Necessary and sufficient conditions for the well r e^(−r) + 4r e^(−3r) to bind

In the continuum in three dimensions, H = −∇² − g v(r) (ħ = 1, mass ½), with v(r) = r e^(−r) + 4r e^(−3r). For angular momenta ℓ = 0, 1, 2, 3, 5, 6 and 10, bound the coupling at which the first bound state appears.

Bounds and their coefficients are rounded outwards (lower bounds down, sufficient couplings up). The table of lower bounds and the errors come from the printed numbers.

With t = ln r and λ = ℓ + ½, a sector binds exactly when some w(t), which stands for √r times the radial function, has ∫(w′² + λ²w²) dt < g∫q w² dt, where q = r²v. Hölder's inequality and the sharp Sobolev inequality on the line then require g^p I(p) ≥ C(2λ)^(2p−1), with I(p) = ∫q^p dt and C = p^p Γ(p)²/((p − 1)^(p−1) Γ(2p)) (Glaser–Martin–Grosse–Thirring). p = 1 is Bargmann's condition.

I(1) = ∫ [r²e^(−r) + 4r²e^(−3r)] dr = 2 + 8/27 = 62/27 ≈ 2.29630, so g ≥ 27λ/31
I(5/4) = ∫ r^(3/2) (r e^(−r) + 4r e^(−3r))^(5/4) dr ≈ 2.19961, so g ≥ 1.3724λ^(6/5)
I(3/2) = ∫ r²(r e^(−r) + 4r e^(−3r))^(3/2) dr ≈ 2.15336, so g ≥ 1.5314λ^(4/3)
I(2) = ∫ [r⁵e^(−2r) + 8r⁵e^(−4r) + 16r⁵e^(−6r)] dr = 15/8 + 15/64 + 10/243 = 33445/15552 ≈ 2.15053, so g ≥ 1.5748λ^(3/2)
I(3) = ∫ [r⁸e^(−3r) + 12r⁸e^(−5r) + 48r⁸e^(−7r) + 64r⁸e^(−9r)] dr = 4480/2187 + 96768/390625 + 276480/5764801 + 286720/43046721 ≈ 2.35081, so g ≥ 1.4522λ^(5/3)
I(4) = ∫ [r¹¹e^(−4r) + 16r¹¹e^(−6r) + 96r¹¹e^(−8r) + 256r¹¹e^(−10r) + 256r¹¹e^(−12r)] dr = 155925/65536 + 1925/6561 + 467775/8388608 + 99792/9765625 + 1925/1679616 ≈ 2.73976, so g ≥ 1.3337λ^(7/4)
I(6) = ∫ [r¹⁷e^(−6r) + 24r¹⁷e^(−8r) + 240r¹⁷e^(−10r) + 1280r¹⁷e^(−12r) + 3840r¹⁷e^(−14r) + 6144r¹⁷e^(−16r) + 4096r¹⁷e^(−18r)] dr ≈ 4.08228, so g ≥ 1.1801λ^(11/6)
p → ∞ is Hardy's bound. q peaks at r ≈ 2.93, where dq/dr = −r²(r − 3)e^(−r) − 12r²(r − 1)e^(−3r) vanishes, and q ≤ 1.3585 gives g ≥ 0.73610λ².

The resulting lower bounds on g are:
ℓ | p = 1 | 5/4 | 3/2 | 2 | 3 | 4 | 6 | ∞
0 | 0.435 | 0.597 | 0.6077 | 0.556 | 0.457 | 0.396 | 0.331 | 0.184
1 | 1.30 | 2.23 | 2.62 | 2.893 | 2.854 | 2.71 | 2.48 | 1.65
2 | 2.17 | 4.12 | 5.19 | 6.22 | 6.687 | 6.629 | 6.33 | 4.60
3 | 3.04 | 6.17 | 8.13 | 10.3 | 11.71 | 11.944 | 11.73 | 9.01
5 | 4.79 | 10.6 | 14.8 | 20.3 | 24.8 | 26.34 | 26.868 | 22.2
6 | 5.66 | 12.9 | 18.5 | 26.0 | 32.8 | 35.2 | 36.497 | 31.1
10 | 9.14 | 23.0 | 35.2 | 53.5 | 73.1 | 81.6 | 87.9 | 81.1

Martin's s-wave condition is g² ∫v dr ∫r²v dr ≥ 1. Here ∫v dr = 1 + 4/9 = 13/9 ≈ 1.44444 and ∫r²v dr = 6 + 8/27 = 170/27 ≈ 6.29630, so g ≥ 0.331.

Any trial w gives a sufficient coupling, the left side's integral over the right's. Calogero's has a kink at r = R, and the Sobolev optimizers are smooth.
ℓ = 0: √min(r/R, R/r) with R = 2.6 gives 1/1.4170, or 0.706. √sech(ln(r/2.4)) gives (3π/8)/1.91298, or 0.6159.
ℓ = 1: min(r/R, R/r)^(3/2) with R = 2.7 gives 3/0.75344, or 3.99. sech(3 ln(r/2.6)/2) gives 4/1.35473, or 2.953.
ℓ = 2: min(r/R, R/r)^(5/2) with R = 2.8 gives 5/0.49963, or 10.01. sech²(5 ln(r/2.7)/4) gives 8/1.18830, or 6.733.
ℓ = 3: min(r/R, R/r)^(7/2) with R = 2.8 gives 7/0.37006, or 19.0. sech³(7 ln(r/2.7)/6) gives (64/5)/1.06746, or 11.992.
ℓ = 5: min(r/R, R/r)^(11/2) with R = 2.9 gives 11/0.24199, or 45.5. sech⁵(11 ln(r/2.8)/10) gives (512/21)/0.905207, or 26.935.
ℓ = 6: min(r/R, R/r)^(13/2) with R = 2.9 gives 13/0.20590, or 63.2. sech⁵(13 ln(r/2.8)/10) gives (6656/231)/0.786515, or 36.635.
ℓ = 10: min(r/R, R/r)^(21/2) with R = 2.9 gives 21/0.12861, or 163.3. sech⁸(21 ln(r/2.9)/16) gives (688128/12155)/0.628195, or 90.12.

A validated node count gives the true thresholds, and relative errors are measured from the middle of its interval. The table has them for the better upper bound and for the best finite p above. Its last columns share out the latter's loss, unless that is negligible, between the two inequalities, in the true state (uncertified).
ℓ | between | upper bound's error | p | its error | Hölder's share | Sobolev's
0 | 0.61409 and 0.61410 | 0.29% | 3/2 | 1.0% | 81% | 19%
1 | 2.9329 and 2.9330 | 0.68% | 2 | 1.4% | 67% | 33%
2 | 6.7198 and 6.7199 | 0.20% | 3 | 0.49% | 73% | 27%
3 | 11.9782 and 11.9783 | 0.11% | 4 | 0.29% | 73% | 27%
5 | 26.9120 and 26.9121 | 0.085% | 6 | 0.16% | 69% | 31%
6 | 36.5875 and 36.5876 | 0.13% | 6 | 0.25% | 65% | 35%
10 | 90.012 and 90.013 | 0.12% | 6 | 2.3% | 55% | 45%